Temple's bound with a proved gap for a 15-site piece of the square lattice in the Hubbard model

The sites, with one orbital each, lie on a square grid:

 1   2       3   4
 5   6   7   8   9  10
11  12  13  14  15

The 20 nearest-neighbour bonds are 1–2, 3–4, 5–6–7–8–9–10, 11–12–13–14–15, 1–5, 2–6, 3–8, 4–9, 5–11, 6–12, 7–13, 8–14 and 9–15. The Hamiltonian is H = −Σ tᵢⱼhᵢⱼ + U Σ nᵢ↑nᵢ↓, where hᵢⱼ = Σσ (c†ᵢσ cⱼσ + h.c.) hops along a bond. The hopping tᵢⱼ is 2 on 8–9, and 1 on the other bonds, with U = 2.

With three electrons and total spin 1/2, this finite lattice model has 1,120 multiplets, with energies E₀ ≤ E₁ ≤ …. We bound E₀ from both sides, using only products of the Hamiltonian with vectors.

Bounds are rounded outwards: lower ones (including Temple's ρ) down, and upper ones (the mean energies) up. Differences and percentages come from the printed numbers.

Temple's inequality says that a state with mean energy m and variance σ² gives E₀ ≥ m − σ²/(ρ − m), provided that m < ρ ≤ E₁. It follows from ⟨(H − E₀)(H − ρ)⟩ ≥ 0. A Ritz value for E₁ is an upper bound, so it can't serve as ρ. But the repulsion is positive, so no level Eⱼ falls as U grows, and at U = 0 all are known. The one-electron levels are ±3.344, ±2.622, ±1.611, ±1, ±0.965, ±0.581, ±0.282 and 0. Listing their occupations from the lowest up, the free doublets begin:

level | occupations | energy
E₀ | 21 | −9.310
E₁ | 12 | −8.588
E₂ | 201 | −8.299
E₃ | 2001 | −7.688
E₄ | 20001 | −7.653
E₅–E₆ | 111 | −7.577

So ρ = −8.588 is valid at U = 2. The trial states are Lanczos vectors grown from the free ground doublet, which has Σ⟨nᵢ↑nᵢ↓⟩ = 0.0001 + 0.0003 + 0.0034 + 0.0033 + 0.0011 + 0.0070 + 0.0088 + 0.0940 + 0.0822 + 0.0007 + 0.0004 + 0.0028 + 0.0040 + 0.0078 + 0.0039 = 0.2198, and so m ≈ −9.310 + 2×0.2198. The tridiagonal matrix begins with −8.87, 0.57, −0.85, −1.87, −2.59 on its diagonal and 0.83, 3.59, 3.18, 3.00 beside it. Lehmann's bound is Temple's for the vector of the same Krylov space that makes it highest. Widths are shares of the 0.0932 that m gains in all.

Lanczos steps | m ≥ E₀ | σ² | ρ − m | Temple | width | Lehmann | width
0 | −8.870 | 0.686 | 0.282 | −11.31 | 2618% | −11.31 | 2618%
1 | −8.942 | 0.0967 | 0.354 | −9.22 | 298% | −9.19 | 266%
2 | −8.9565 | 0.0212 | 0.3685 | −9.015 | 63% | −9.003 | 50%
3 | −8.960 | 0.00605 | 0.372 | −8.977 | 18% | −8.972 | 13%
4 | −8.96156 | 0.00358 | 0.37356 | −8.9712 | 10% | −8.9666 | 5.4%
6 | −8.96278 | 0.00130 | 0.37478 | −8.9663 | 3.8% | −8.9642 | 1.5%
8 | −8.963073 | 0.000307 | 0.375073 | −8.96390 | 0.89% | −8.96342 | 0.37%
10 | −8.963145 | 0.000086 | 0.375145 | −8.96338 | 0.25% | −8.963234 | 0.095%
12 | −8.9631655 | 0.0000213 | 0.3751655 | −8.963223 | 0.062% | −8.963190 | 0.026%
15 | −8.9631709 | 0.0000024 | 0.3751709 | −8.963178 | 0.0076% | −8.963174 | 0.0033%

Taking E₀ ≈ −8.9631709, after one step the upper bound is off by 0.021 and Temple's by 0.26. The inequality allows the admixed states to sit at ρ, 0.375 above E₀, while their typical excitation energy σ²/(m − E₀) is 0.0967/0.021 ≈ 4.6. The numerical E₁ ≈ −8.334 in place of ρ would narrow Temple's last bracket by a factor of 1.68. Temple's last bound is −8.963178, and Lehmann's best gives −8.963174 ≤ E₀ ≤ −8.9631709. This doublet is nondegenerate, with the next at least 0.3751709 higher.